Casimir inequalities for the spin-½ Heisenberg Lieb ladder

Each cell n ∈ ℤ has spins aₙ, bₙ, cₙ, dₙ and fₙ of length ½ (ħ = 1), and

H = Σₙ [aₙ·dₙ + dₙ·aₙ₊₁ + cₙ·fₙ + fₙ·cₙ₊₁ + 2 (aₙ·bₙ + bₙ·cₙ)].

Bound the ground-state energy per cell, e, in exact rationals by adding angular momenta.

Bounds and percentage ranges are rounded outwards (lower ends down, upper ends up), but a fraction's decimal after ≈ is rounded to the nearest. The gap and percentages come from the printed bounds.

Averaged over n, let x = ⟨aₙ·dₙ + cₙ·fₙ + dₙ·aₙ₊₁ + fₙ·cₙ₊₁⟩/4 and y = ⟨aₙ·bₙ + bₙ·cₙ⟩/2, so that e = 4x + 4y. A block here is two groups of spins, with one coupling inside each and one between them. The pairs in a group of total length A add up to [A(A + 1) − Σs(s + 1)]/2, and groups of lengths A ≥ B have a scalar product in [−B(A + 1), AB]. A block's lowest level, averaged over its images under the lattice's symmetries, is a linear inequality on the means, and a linear program combines these.

Single bonds give x ≥ −3/4 and y ≥ −3/4, so e ≥ −3 − 3 = −6.

Blocks of three spins:
- a₁·(b₁ + d₁) ≥ −½×(1 + 1), so x + y ≥ −1 (the last optimum had −3/2).
Then e = 4(x + y) ≥ −4. An optimal point is x = −1/2, y = −1/2.

Blocks of up to four spins:
- a₂·(d₁ + b₂ + d₂) ≥ −½×(3/2 + 1), so 2x + y ≥ −5/4 (was −3/2).
- b₁·(a₁ + c₁) ≥ −½×(1 + 1), so y ≥ −1/2.
Then e = 2(2x + y) + 2y ≥ −5/2 − 1 = −7/2 = −3.5. An optimal point is x = −3/8, y = −1/2. Such blocks of five or six gain nothing in x and y alone.

All two-group blocks of up to six among seven consecutive spins (ordered a₁, b₁, c₁, d₁, f₁, a₂, …), with 13 unknowns, stay at −7/2.

From above, take products of blocks in which two groups at full length are coupled to their least total spin. The projection theorem gives the moments, and a bond between blocks has their product. Periods of 1 and 2 cells were searched.
- Single spins, repeated every cell: point a₁, c₁ up and b₁, d₁, f₁ down. Then x = −1/4 and y = −1/4, so e ≤ −2.
- Pairs, repeated every cell: couple b₁ with c₁ to a singlet, so that ⟨b₁·c₁⟩ = −3/4; likewise d₁ with a₂; point f₁ up. Then x = (3×0 − 3/4)/4 = −3/16 and y = (0 − 3/4)/2 = −3/8, so e ≤ −9/4 = −2.25.
- Up to five spins, repeated every cell: couple a₁ + c₁ (spin 1) with b₁ to total spin ½, pointing up, so that, for example, ⟨a₁·b₁⟩ = −1/2, ⟨aᶻ₁⟩ = 1/3 and ⟨bᶻ₁⟩ = −1/6; point d₁, f₁ down. Then x = −1/6 and y = −1/2, so e ≤ −8/3 ≈ −2.6667.

Numerically, weighted clusters of 13 spins certify e ≥ −3.223 (0.6 s for the best cluster tried), and a matrix-product state of bond dimension 32 certifies e ≤ −3.190 (0.8 s). The gap between the rational bounds −7/2 and −8/3 is 0.833, about 26% of |e| ≈ 3.190. By the numerical bounds, the rational lower bound's own error is 33 to 38% of that gap.

The matrix-product state has x = −0.3409 and y = −0.4568 (uncertified). Its excess over −7/2 is the sum of each inequality's slack times its multiplier:

inequality | slack | multiplier | product
2x + y ≥ −5/4 | 0.1114 | 2 | 0.2228
y ≥ −1/2 | 0.0432 | 2 | 0.0864

These products, from the rounded means, add up to 0.3092.

With coupling J on the y bonds, e = 4x + 2Jy. Other blocks then matter too:
- d₁·(a₁ + a₂) ≥ −½×(1 + 1), so x ≥ −1/2.

J | optimal x, y | e ≥
0 to 1 | −1/2, −1/4 | −2 − (1/2)J
1 to 4 | −3/8, −1/2 | −3/2 − J